A particle in a convex hexagon

The vertices are A(0, 0), B(4, 0), C(6, 1), D(5, 4), E(3, 4) and F(0, 3). Bound the lowest eigenvalue λ of the continuum −∇² with hard walls.

Bounds are rounded outwards (lower ones down, upper ones up), and mean energies are rounded up. Gaps and errors come from the printed bounds.

Each side has a linear function d that vanishes on it, and a point's distance from it is d/|∇d|.

side | function | length | value at (3, 2) | length/distance
AB | d₁ = y | 4 | 2 | 2
BC | d₂ = 2y + 4 − x | √5 | 5 | 1
CD | d₃ = 19 − 3x − y | √10 | 8 | 5/4
DE | d₄ = 4 − y | 2 | 2 | 1
EF | d₅ = x + 9 − 3y | √10 | 6 | 5/3
FA | d₆ = x | 3 | 3 | 1

The area is S = 20, the perimeter P = 17.561, and the last column adds up to Q = 7.9167. As d₁ + d₄ = 4, the inradius is R ≤ 4/(1 + 1) ≤ 2.000. With j = 2.4048255… the first zero of J₀, the classical inequalities for convex regions give:

name | inequality | bound
Hersch | λ ≥ (π/2R)² | 0.6168
Makai | λ ≥ (πP/4S)² | 0.4755
Faber–Krahn | λ ≥ πj²/S | 0.9084
Pólya–Szegő | λ ≤ j²Q/2S | 1.145
Pólya | λ ≤ (πP/2S)² | 1.903

Next, |∇ψ|² = (∂yψ)² + (∂xψ)². The longest chords in these directions are 4×(0, 1) (between E and (3, 0)) and 6×(1, 0) (between C and (0, 1)). On a chord t×v, the squared derivative along v costs at least π²/t², so λ ≥ π²(1/16 + 1/36) ≥ 0.8910.

Barta's bound is the infimum of −∇²φ/φ for a positive φ. With φ = d₁^0.9 d₂^0.1 d₃^0.9 d₄^0.3 d₅^0.7 d₆^0.8 that ratio is

0.09/d₁² + 0.45/d₂² + 0.9/d₃² + 0.21/d₄² + 2.1/d₅² + 0.16/d₆² − 0.36/(d₁d₂) + 1.62/(d₁d₃) + 0.54/(d₁d₄) + 3.78/(d₁d₅) − 0.18/(d₂d₃) + 0.12/(d₂d₄) + 0.98/(d₂d₅) + 0.16/(d₂d₆) − 0.54/(d₃d₄) + 4.32/(d₃d₆) − 1.26/(d₄d₅) − 1.12/(d₅d₆).

Exact Bernstein coefficients on 21 triangles show it to be at least 0.719. At (3, 2.2), where d = (2.2, 5.4, 7.8, 1.8, 5.4, 3), it is 0.7210. This bound is below Faber–Krahn's.

Crouzeix–Raviart elements prove λ₂ ≥ 2.02, so Temple's bound is mean − variance/(2.02 − mean). The trial states are d₁d₂d₃d₄d₅d₆ times a polynomial. The mean energy and variance below belong to the polynomial that is best for Temple, and Rayleigh's upper bound has its own.

degree | terms | mean | variance | Temple | Rayleigh | gap/Rayleigh | time
0 | 1 | 1.111 | 0.6385 | 0.408 | 1.111 | 63% | 9 ms
1 | 3 | 1.134 | 0.630 | 0.422 | 1.090 | 61% | 10 ms
2 | 6 | 1.118 | 0.555 | 0.502 | 1.047 | 52% | 10 ms
4 | 15 | 1.319 | 0.4085 | 0.736 | 1.033 | 29% | 20 ms
6 | 28 | 1.442 | 0.342 | 0.850 | 1.029 | 17% | 40 ms
8 | 45 | 1.502 | 0.311 | 0.901 | 1.0272 | 12% | 60 ms

Lehmann–Goerisch with 766 quintic finite-element functions gives 1.025549 ≤ λ ≤ 1.025550. Measured from the latter, Temple's error at degree 8 is about 75 times Rayleigh's. At E, with 161.6°, ψ grows as r^1.11, but these polynomials as r².